11 repelling beads joined by 12 springs

Classical beads a to k move in three dimensions. Each of the springs ab, ak, bc, cd, ck, de, ef, fg, gh, gj, hi, ij has the energy r²/2, and each of the 55 pairs of beads adds 1/r², r being their distance. Springs can cross. Enclose the lowest energy E₀.

Bounds are rounded outwards (lower ones down, upper ones up), the best c down, and energies in other dimensions up. Gaps come from the printed bounds.

For any w > 0, 1/r² ≥ m(w) − wr²/2 with m = √(2w), and equality at w = 2/r⁴. Giving each pair a weight w leaves Σ m(w) plus a quadratic form in the positions, with the matrix Ω = L − L(w), where L is the springs' graph Laplacian and L(w) that of the weights. So Ω ⪰ 0 proves E₀ ≥ Σ m(w).

Equal weights. The degrees are 2, 2, 3, 2, 2, 2, 3, 2, 2, 2, 2, and det(λ − L) = λ(λ − 2)²(λ² − 4λ + 2)(λ² − 7λ + 11)(λ⁴ − 9λ³ + 25λ² − 22λ + 2). Its lowest nonzero root, 0.1023878, must cover the eigenvalue 11w of L(w), so w = 0.009307 (rounded down) and E₀ ≥ 7.50.

Paths. There are 12, 11, 8, 7, 6, 6, 4, 1 pairs at graph distances D = 1, 2, 3, 4, 5, 6, 7, 8. Try w = c/D⁴. By Cauchy–Schwarz a pair's r² is at most D times the sum of r² along a shortest path, so it loads each spring there by c/D³, shared equally among such paths. The loads, divided by c, are
cd fg: 1 + 3/8 + 4/27 + 4/64 + 5/125 + 6/216 + 4/343 + 1/512 = 1.667
de ef: 1 + 2/8 + 4/27 + 6/64 + 6/125 + 6/216 + 4/343 + 1/512 = 1.5813
bc ck gh gj: 1 + 2/8 + (3/2)/27 + (3/2)/64 + (3/2)/125 + (5/2)/216 + 2/343 + (1/2)/512 = 1.3594
ab ak hi ij: 1 + 1/8 + (1/2)/27 + (1/2)/64 + (1/2)/125 + (1/2)/216 + 1/343 + (1/2)/512 = 1.1615
Loads up to 1 keep Ω ⪰ 0, so c ≈ 0.5999. The unrounded c gives m ≈ 1.0953, 0.2738, 0.1217, 0.0685, 0.0438, 0.0304, 0.0224, 0.0171 and E₀ ≥ 18.16. Testing Ω directly allows c = 0.6567, for 19.00.

Free weights. E is convex in the Gram matrix of the beads, so its minimum in 10 dimensions is easy to find, and its unrounded distances give the best w, here rounded down.
pairs | D | r | w | m
ab ak hi ij | 1 | 1.256 | 0.803 | 1.2673
bc ck gh gj | 1 | 1.328 | 0.643 | 1.1340
cd fg | 1 | 1.381 | 0.549 | 1.0479
de ef | 1 | 1.341 | 0.618 | 1.1118
ac gi | 2 | 1.953 | 0.137 | 0.5235
bd dk fh fj | 2 | 2.549 | 0.0473 | 0.3076
bk hj | 2 | 1.690 | 0.245 | 0.7000
ce eg | 2 | 2.722 | 0.0364 | 0.2698
df | 2 | 2.682 | 0.0386 | 0.2778
ad fi | 3 | 3.334 | 0.0161 | 0.1794
be eh ej ek | 3 | 3.840 | 0.00919 | 0.1356
cf dg | 3 | 4.063 | 0.00733 | 0.1211
ae ei | 4 | 4.675 | 0.00418 | 0.0914
bf dh dj fk | 4 | 5.157 | 0.00282 | 0.0751
cg | 4 | 5.444 | 0.00227 | 0.0674
af di | 5 | 6.016 | 0.00152 | 0.0551
bg ch cj gk | 5 | 6.523 | 0.0011 | 0.0469
ag ci | 6 | 7.397 | 0.000667 | 0.0365
bh bj hk jk | 6 | 7.587 | 0.000603 | 0.0347
ah aj bi ik | 7 | 8.464 | 0.000389 | 0.0279
ai | 8 | 9.351 | 0.000261 | 0.0228
Ω has the diagonal 0.233, 0.247, 0.979, 0.669, 0.646, 0.669, 0.979, 0.247, 0.233, 0.247, 0.247, and exact elimination finds only the positive pivots 0.233, 0.08, 0.177, 0.185, 0.194, 0.203, 0.289, 0.03, 0.003, 0.0003. So E₀ ≥ 20.757. Weights of 14 digits (0.01 s) give 20.771097, and with the best of 150 descents in 3D,
20.771097 ≤ E₀ ≤ 20.771098.

Relative to the upper bound, the gap is 64% with equal weights, 13% with paths, 8.5% with the best c and under 0.0001% with free weights. The relaxed optimum spans 3 dimensions (numerically), with Σx² = 118, 1.43, 1.43 along its principal axes. The best energies found in 1D (27.1597) and in 2D (20.7712) obey the same bound.